Chiral Rabi model with a cross-Kerr term: third level of a sector

A doublet (σz = ±1, σ₊ = σ₋† = |↑⟩⟨↓|) couples to untruncated oscillators a and b. In units of a's quantum,
H = a†a + b†b + 0.1σz + 0.05a†a b†b + 1.5(aσ₊ + a†σ₋) + 1.5(b†σ₊ + bσ₋).
Enclose the third-lowest eigenvalue E among the states that H connects to |0,0,↓⟩ (no quanta in a, none in b).

Bounds are rounded outwards (lower ones down, upper ones up). Gaps come from the printed numbers.

aσ₊ annihilates |0,0,↓⟩, and b†σ₊ and a†σ₋ alternately generate |0,0,↓⟩, |0,1,↑⟩, |1,1,↓⟩, |1,2,↑⟩, |2,2,↓⟩, …. In this chain d(n) = ⟨n|H|n⟩ and β(n) = ⟨n−1|H|n⟩², counting sites from 0.
|j,j,↓⟩: d(2j) = j + j − 0.1 + 0.05j² = 0.05j² + 2j − 0.1, β(2j) = 2.25j.
|j,j+1,↑⟩: d(2j+1) = j + (j+1) + 0.1 + 0.05j(j+1) = 0.05j² + 2.05j + 1.1, β(2j+1) = 2.25(j+1).
Thus d = −0.1, 1.1, 1.95, 3.2, 4.1, 5.4, 6.35, 7.7, … and β = 0, 2.25, 2.25, 4.5, 4.5, 6.75, 6.75, 9, ….

For any weight q > 0, a link can lower the energy by at most qψ(n)² + (β/q)ψ(n−1)², by a completed square. So H ≥ diag R, with R(n) = d(n) − q(n) − β(n+1)/q(n+1) and q(0) = 0. For the tail, q(2j) = j and q(2j+1) = j+1 give
R(2j) = 0.05j² + 2j − 0.1 − j − 2.25 = 0.05j² + j − 2.35,
R(2j+1) = 0.05j² + 2.05j + 1.1 − (j+1) − 2.25 = 0.05j² + 1.05j − 2.15.
Beyond site 11, R(n) ≥ R(12) = 5.45 ≥ x = 1.07, so there the pivots of H − x, eliminated inwards by p(n) = d(n) − x − β(n+1)/p(n+1), are at least q(n). From q(12) = 6, rounding down:
p(11): 11.53 − 13.5/6 → 9.28
p(10): 10.08 − 13.5/9.28 → 8.625
p(9): 9.03 − 11.25/8.625 → 7.725
p(8): 7.63 − 11.25/7.725 → 6.173
p(7): 6.63 − 9/6.173 → 5.172
p(6): 5.28 − 9/5.172 → 3.539
p(5): 4.33 − 6.75/3.539 → 2.422
p(4): 3.03 − 6.75/2.422 → 0.243
p(3): 2.13 − 4.5/0.243 → −16.389
p(2): 0.88 + 4.5/16.389 → 1.154
p(1): 0.03 − 2.25/1.154 → −1.92
p(0): −1.17 + 2.25/1.92 → 0.001
With two negative pivots, Sylvester's law of inertia allows at most two levels below x, so E ≥ 1.07.

Cutting the chain after site 11 can only raise each level (Ritz). At x = 1.072, rounding up:
p(11): 11.528 → 11.528
p(10): 10.078 − 13.5/11.528 → 8.907
p(9): 9.028 − 11.25/8.907 → 7.765
p(8): 7.628 − 11.25/7.765 → 6.18
p(7): 6.628 − 9/6.18 → 5.172
p(6): 5.278 − 9/5.172 → 3.538
p(5): 4.328 − 6.75/3.538 → 2.421
p(4): 3.028 − 6.75/2.421 → 0.24
p(3): 2.128 − 4.5/0.24 → −16.622
p(2): 0.878 + 4.5/16.622 → 1.149
p(1): 0.028 − 2.25/1.149 → −1.93
p(0): −1.172 + 2.25/1.93 → −0.006
Three are negative, so E < 1.072.

Likewise, with more digits and enough sites to converge, for levels 1 to 4:
level | uncoupled | lower | upper
1 | −0.1 | −1.5058 | −1.5057
2 | 1.1 | −0.2659 | −0.2658
3 | 1.95 | 1.0707 | 1.0708
4 | 3.2 | 2.2420 | 2.2421
Levels 3 and 4 stay at least 1.17 apart.

Levels 2 to 4 have the mean spacing D ≈ 1.25. Each row is a separate certificate, whose pivots keep more digits than the worked ones.
last site kept | lower (pivots) | upper (chain cut there) | gap/D | time
2 | −1.05 (tail) | 3.36 | 3.5 | 3 ms
4 | 0.15 (tail) | 1.89 | 1.4 | 3 ms
6 | 0.99 | 1.22 | 0.18 | 4 ms
8 | 1.061 | 1.082 | 0.017 | 3 ms
11 | 1.070674 | 1.070751 | 6.2e-5 | 4 ms
14 | 1.070715789 | 1.070715848 | 4.7e-8 | 4 ms
(tail): set by the least R further out.

The uncertified eigenvector's largest weights are 23% on |2,3,↑⟩, 20% on |2,2,↓⟩ and 15% on |1,1,↓⟩, with ⟨a†a⟩ ≈ 1.55, ⟨b†b⟩ ≈ 1.91 and ⟨σz⟩ ≈ −0.271.